Proving the ground-state spin of a linear bridge between two t₂g⁵ ions as the crystal field varies

The cluster has eight orbitals and 14 electrons, with model parameters in eV:
- ions A and B: orbitals xz, yz and xy at ε = −9, with xz raised by 0.5; U = 4, J = 0.8
- ligand L: orbitals x and y at ε = −6; U = 3, J = 0.6
Each atom has Σ εᵢnᵢ + U Σ nᵢ↑nᵢ↓, plus Kanamori's (U − 5J/2)nᵢnⱼ − 2J Sᵢ·Sⱼ + J(c†ᵢ↑c†ᵢ↓cⱼ↓cⱼ↑ + h.c.) for each pair of its orbitals. The hopping −t Σσ (c†ᵢσ cⱼσ + h.c.) has t = 0.7 for A(xz)–L(x), A(yz)–L(y), B(xz)–L(x) and B(yz)–L(y).

Let H(λ) be this Hamiltonian with λ eV added to the levels of A(yz) and B(yz). E(S) is the finite model's lowest energy with 14 electrons and total spin S. Which spin is lowest at each point of 0 ≤ λ ≤ 1.5?

Lower bounds are rounded down (after a tiny safety margin that can shift even round values), intervals where the spin is proved are rounded inwards, and those that contain a crossing outwards. Percentages come from the printed intervals.

Values on a grid prove nothing in between, but each E is a minimum of functions linear in λ, and so is concave. It therefore lies above the chord through any two lower bounds, between their points, and below the straight line ⟨H(λ)⟩ of any one trial state, whose slope is that state's occupation of the raised orbitals. The lower bounds below come from verified Cholesky factorizations (the numbers of multiplets are 36 for S = 0 and 28 for S = 1; 0.2 s in all), and the lines from the lowest state at each point, rounded upwards.

λ | E(0) ≥ | line above E(0) | E(1) ≥ | line above E(1)
0 | −53.2917 | −53.2916 + 3.9998λ | −53.2606 | −53.2605 + 4.0001λ
0.4 | −51.6919 | −53.2913 + 3.9989λ | −51.6606 | −53.2605 + 4.0001λ
0.46 | −51.4520 | −53.2894 + 3.9946λ | −51.4404 | −52.8429 + 3.0492λ
0.473 | −51.4001 | −53.2866 + 3.9885λ | −51.4008 | −52.8428 + 3.0488λ
0.5 | −51.2958 | −52.8169 + 3.0424λ | −51.3185 | −52.8424 + 3.0481λ
0.527 | −51.2359 | −52.3388 + 2.093λ | −51.2362 | −52.8421 + 3.0475λ
0.54 | −51.2087 | −52.3352 + 2.0863λ | −51.1966 | −52.8419 + 3.0471λ
0.6 | −51.0838 | −52.3314 + 2.0794λ | −51.0543 | −52.2913 + 2.0619λ
1 | −50.2553 | −52.3195 + 2.0643λ | −50.2316 | −52.2834 + 2.0519λ
1.5 | −49.2267 | −52.3032 + 2.0511λ | −49.2082 | −52.2716 + 2.0424λ

The lines above E(0) from λ = 1 and 1.5 meet at λ ≈ 1.23485, at a height of −49.7704. The rival chord, under E(1), is at −49.7509 there and clears both ends too, so S = 0 on that whole interval. The points were chosen one at a time, each near the middle of a long stretch that was still open. Using every interval's chords and the lines from its two ends, they decide this much:

point added | proved | share of the range left open
0 and 1.5 | S = 0 on (0, 0.02) and (1.48, 1.5) | 97%
1 | S = 0 on (0, 0.03) and (0.98, 1.5) | 63%
0.5 | S = 0 on (0, 0.26) and (0.79, 1.5); S = 1 on (0.48, 0.52) | 33%
0.6 | S = 0 on (0, 0.26) and (0.55, 1.5); S = 1 on (0.48, 0.52) | 17%
0.4 | S = 0 on (0, 0.453) and (0.548, 1.5); S = 1 on (0.476, 0.524) | 3.1%
0.54 | S = 0 on (0, 0.453) and (0.528, 1.5); S = 1 on (0.476, 0.525) | 1.7%
0.46 | S = 0 on (0, 0.4721) and (0.5276, 1.5); S = 1 on (0.4737, 0.5259) | 0.22%
0.527 | S = 0 on (0, 0.4721) and (0.5275, 1.5); S = 1 on (0.4737, 0.5271) | 0.13%
0.473 | S = 0 on (0, 0.47219) and (0.52744, 1.5); S = 1 on (0.47235, 0.52718) | 0.028%

The singlet and the triplet cross somewhere in 0.47219 ≤ λ ≤ 0.47235. At λ = 0.473 their lines' slopes are 3.9885 and 3.0488, so raising λ favours the triplet. The triplet and the singlet cross somewhere in 0.52718 ≤ λ ≤ 0.52744. At λ = 0.527 their lines' slopes are 3.0475 and 2.093, so raising λ favours the singlet.